Critical couplings of the ion-sphere potential, from Birman–Schwinger traces

In the continuum in three dimensions, H = −∇² − g v(r) (ħ = 1, mass ½), with v(r) = 1/r − 3/2 + r²/2 for r < 1 and v = 0 beyond. Bound states with ℓ = 0 appear at couplings g₁ < g₂ < …. Bound the first two from the sums Tₙ = Σⱼ gⱼ⁻ⁿ, then repeat for ℓ = 1 and for ℓ = 2.

Bounds are rounded outwards (lower ones down, upper ones up). Percentages come from the printed numbers.

At zero energy the radial function is f, with f″ + 2f′/r = −g v f and f(0) = 1. It joins 1/r at r = 1 when the Jost function D(g) = f(1) + f′(1) vanishes. In f = Σ(−g)ⁿfₙ, with f₀ = 1, the step from v fₙ to fₙ₊₁ turns r^p into r^(p+2)/((p + 2)(p + 3)). With D = Σ(−g)ⁿdₙ, so that dₙ₊₁ = ∫₀¹ r v fₙ dr:

v f₀ = 1/r − 3/2 + r²/2
f₁ = r/2 − r²/4 + r⁴/40
d₁ = 1 − 3/4 + 1/8 = 3/8 = 0.375
v f₁ = 1/2 − r + 3r²/8 + 11r³/40 − 13r⁴/80 + r⁶/80
f₂ = r²/12 − r³/12 + 3r⁴/160 + 11r⁵/1200 − 13r⁶/3360 + r⁸/5760
d₂ = 1/4 − 1/3 + 3/32 + 11/200 − 13/480 + 1/640 = 383/9600 ≈ 0.03989583
v f₂ = r/12 − 5r²/24 + 23r³/160 + 109r⁴/4800 − 83r⁵/1400 + 17r⁶/1120 + 137r⁷/28800 − 59r⁸/26880 + r¹⁰/11520
f₃ = r³/144 − r⁴/96 + 23r⁵/4800 + 109r⁶/201600 − 83r⁷/78400 + 17r⁸/80640 + 137r⁹/2592000 − 59r¹⁰/2956800 + r¹²/1797120
d₃ = 200509/101606400 ≈ 0.001973389
d₄ ≈ 0.00005618129, d₅ ≈ 1.037935×10⁻⁶, d₆ ≈ 1.344018×10⁻⁸

Decimals are shown rounded, and later steps use unrounded values. D is the determinant Π(1 − g/gⱼ) of a positive kernel, so T₁ = d₁, T₂ = d₁T₁ − 2d₂, and so on by Newton's identities:

T₂ = 9/64 − 383/4800 = 73/1200 ≈ 0.06083333
T₃ = 73/3200 − 383/25600 + 200509/33868800 = 911/66150 ≈ 0.01377173
T₄ ≈ 0.005164399 − 0.002426997 + 0.0007400211 − 0.0002247252 ≈ 0.003252698
T₅ ≈ 0.0007744968, T₆ ≈ 0.0001847351

Positivity means Tₙ^(−1/n) < g₁ < Tₙ₋₁/Tₙ. By Bonferroni's inequalities, the first zero of D cut off at order n is a lower bound for odd n and an upper one for even n. A validated node count gives 4.1903710 < g₁ < 4.1903711, and brackets give each printed bound's relative error, from the middle of that interval.

n | Tₙ^(−1/n) | Tₙ₋₁/Tₙ | zero at order n
1 | 2.66 (37%) | none | 2.66 (37%)
2 | 4.05 (3.3%) | 6.17 (47%) | none
3 | 4.171 (0.46%) | 4.42 (5.5%) | 4.08 (2.6%)
4 | 4.1873 (0.073%) | 4.234 (1.0%) | 4.2004 (0.24%)
5 | 4.18982 (0.013%) | 4.1998 (0.23%) | 4.18983 (0.013%)
6 | 4.19026 (0.0027%) | 4.1925 (0.051%) | 4.190393 (0.00052%)

Four traces also define a 2×2 Ritz problem, (T₁ − gT₂)(T₃ − gT₄) = (T₂ − gT₃)², or g² − 46.51553g + 178.2415 = 0. Its roots G₁ ≈ 4.21355 and G₂ ≈ 42.302 give g₁ ≤ 4.214, 1.8 times closer than T₃/T₄, and g₂ ≤ 42.4. Taking G₂⁻⁴ ≈ 3.12×10⁻⁷ out of T₄ raises that trace's bound from 4.18734 to g₁ ≥ 4.18744, which removes 3.3% of its error. Taking G₁⁻² ≈ 0.056325 out of T₂ gives g₂ ≥ 14.8, which is 19% below the node count's g₂ ≈ 18.242.

For ℓ = 1, the divisor is (p + 2)(p + 5) and D = f(1) + f′(1)/3:
v f₀ = 1/r − 3/2 + r²/2
f₁ = r/4 − 3r²/20 + r⁴/56
d₁ = 1/3 − 1/4 + 1/24 = 1/8 = 0.125
v f₁ = 1/4 − 21r/40 + 9r²/40 + r³/7 − 57r⁴/560 + r⁶/112
f₂ = r²/40 − 7r³/240 + 9r⁴/1120 + r⁵/280 − 19r⁶/10080 + r⁸/9856
d₂ = 1/24 − 7/120 + 3/160 + 1/105 − 19/3360 + 1/2688 = 17/2688 ≈ 0.006324405
d₃ = 7391/41395200, d₄ ≈ 3.243955×10⁻⁶
T₂ = 1/64 − 17/1344 = 1/336 ≈ 0.002976190
T₃ = 1/2688 − 17/21504 + 7391/13798400 = 101/862400 ≈ 0.0001171150
T₄ = 101/6899200 − 17/903168 + 7391/331161600 − 16591079/1278614937600 = 589/114162048 ≈ 5.159333×10⁻⁶
Then g² − 180.7925g + 3527.069 = 0, so 20.98 ≤ g₁ ≤ 22.3 and, from T₃, 33.6 ≤ g₂ ≤ 159.

For ℓ = 2, the divisor is (p + 2)(p + 7) and D = f(1) + f′(1)/5:
v f₀ = 1/r − 3/2 + r²/2
f₁ = r/6 − 3r²/28 + r⁴/72
d₁ = 1/5 − 3/20 + 1/40 = 3/40 = 0.075
v f₁ = 1/6 − 5r/14 + 9r²/56 + 7r³/72 − 25r⁴/336 + r⁶/144
f₂ = r²/84 − 5r³/336 + r⁴/224 + 7r⁵/3600 − 25r⁶/22176 + r⁸/14976
d₂ = 1/60 − 1/42 + 9/1120 + 7/1800 − 5/2016 + 1/5760 = 499/201600 ≈ 0.002475198
d₃ ≈ 0.00004850720, d₄ ≈ 6.416365×10⁻⁷
T₂ = 9/1600 − 499/100800 = 17/25200 ≈ 0.0006746032
T₃ = 17/336000 − 499/2688000 + 3523979/24216192000 = 15857/1513512000 ≈ 0.00001047696
T₄ ≈ 7.857718×10⁻⁷ − 1.6697767×10⁻⁶ + 3.6380400×10⁻⁶ − 2.5665462×10⁻⁶ ≈ 1.874889×10⁻⁷
Then g² − 418.4449g + 19784.78 = 0, so 48.0 ≤ g₁ ≤ 54.4 and, from T₃, 61.7 ≤ g₂ ≤ 365.

In these two cases node counts give g₁ ≈ 21.241 and 49.680, and g₂ ≈ 46.261 and 85.484, so g₂/g₁ goes from 4.35 to 2.18 and 1.72. Bargmann's 1/T₁ now falls short of g₁ by 62% and 73%, and T₂^(−1/2) by 14% and 23%. Since 42.4 < 48.0, the second ℓ = 0 level binds before the first ℓ = 2 level.